The Neumann gap of a polyomino of 18 squares

· · A B C · · ·
· D E F G H I J
· K L M N · · ·
O P · · Q · · ·
R · · · · · · ·

With ∂ψ/∂n = 0 on the boundary of these 18 unit squares, the continuum −∇² has λ₁ = 0. Bound λ₂. Where does the comparison with a graph lose?

Bounds are rounded outwards (lower ones down, upper ones up). Widths come from the printed bounds.

Let m be the mean of ψ on a square. Over adjacent pairs, Σ(m − m′)² ≤ ∫|∇ψ|², and the variance within the squares is at most ∫|∇ψ|²/π². Adding the variances between and within them gives 1/λ₂ ≤ 1/a + 1/π², where a is the gap of the squares' graph Laplacian.

Dropping AE, CG, KL, LM and MN leaves a tree. Join every pair of squares by its path. By Cauchy–Schwarz, 18/a is at most the largest total length of the paths through one link.

link | smaller side | sizes | each side's summed distances to it | total length
EF | DEKLOPR | 7, 11 | 16, 21 | 7×11 + 11×16 + 7×21 = 400
DE | DKOPR | 5, 13 | 10, 33 | 5×13 + 13×10 + 5×33 = 360
FG | GHIJNQ | 6, 12 | 9, 29 | 6×12 + 12×9 + 6×29 = 354
DK | KOPR | 4, 14 | 6, 46 | 4×14 + 14×6 + 4×46 = 324
KP | OPR | 3, 15 | 3, 60 | 3×15 + 15×3 + 3×60 = 270
GH | HIJ | 3, 15 | 3, 44 | 3×15 + 15×3 + 3×44 = 222
OP | OR | 2, 16 | 1, 75 | 2×16 + 16×1 + 2×75 = 198
BF | ABC | 3, 15 | 2, 39 | 3×15 + 15×2 + 3×39 = 192
HI | IJ | 2, 16 | 1, 59 | 2×16 + 16×1 + 2×59 = 166
GN | NQ | 2, 16 | 1, 47 | 2×16 + 16×1 + 2×47 = 142
OR | R | 1, 17 | 0, 91 | 17 + 91 = 108
IJ | J | 1, 17 | 0, 75 | 17 + 75 = 92
NQ | Q | 1, 17 | 0, 63 | 17 + 63 = 80
AB | A | 1, 17 | 0, 55 | 17 + 55 = 72
BC | C | 1, 17 | 0, 55 | 17 + 55 = 72
EL | L | 1, 17 | 0, 47 | 17 + 47 = 64
FM | M | 1, 17 | 0, 43 | 17 + 43 = 60

So a ≥ 9/200 and λ₂ ≥ 0.0447. The full Laplacian has the diagonal (2, 3, 2, 2, 4, 4, 4, 2, 2, 1, 3, 3, 3, 3, 2, 2, 1, 1). With 0.124 taken off it, the pivots are 1.88, 2.34, 1.45, 1.88, 2.65, 2.69, 2.48, 1.47, 1.20, 0.040, 2.16, 1.40, 0.086, −96.1, 1.88, 0.936, 0.791, 0.0029. Only N's is negative, so a > 0.124 and λ₂ ≥ 0.122. From above, try a bilinear ψ with these corner values:

  ·   ·  −1   0   3   4   ·   ·   ·
  ·  −6  −3   0   3   7  14  19  21
  ·  −7  −6  −1   3   7  14  19  21
−16 −13  −9  −2   3   4   ·   ·   ·
−17 −16 −13   ·   4   4   ·   ·   ·
−18 −18   ·   ·   ·   ·   ·   ·   ·

Summed from A to R, ∫|∇ψ|² = (34 + 54 + 60 + 52 + 124 + 76 + 96 + 294 + 150 + 24 + 168 + 244 + 124 + 60 + 52 + 148 + 4 + 16)/6 = 890/3, ∫ψ² = (52 + 108 + 678 + 1114 + 286 + 94 + 948 + 4116 + 9876 + 14412 + 2838 + 850 + 82 + 678 + 8674 + 5926 + 508 + 10720)/36 = 15490/9 and ∫ψ = 0. Without its mean, ψ gives λ₂ ≤ 0.173. On triangles of diameter h, Crouzeix–Raviart elements with Liu's correction, and conforming linear ones, give these lower and upper bounds:

h | edges | lower | upper | width/upper | time
1 | 122 | 0.140 | 0.173 | 19% | 10 ms
1/2 | 460 | 0.148 | 0.162 | 8.6% | 20 ms
1/4 | 1784 | 0.1520 | 0.1571 | 3.2% | 40 ms
1/8 | 7024 | 0.1535 | 0.1555 | 1.3% | 0.3 s (also bounding λ₃ to λ₆)

Test each step on an accurate normalized trial state, of energy 0.1545 (uncertified). Its Σ(m − m′)² is 0.128, which is 83% of that energy. Its means carry 98.8% of the norm, and their Rayleigh quotient on the graph is 0.130, against a ≈ 0.125. The largest jumps in m are 0.14 at GH, 0.13 at HI, 0.12 at KP and 0.11 at LM.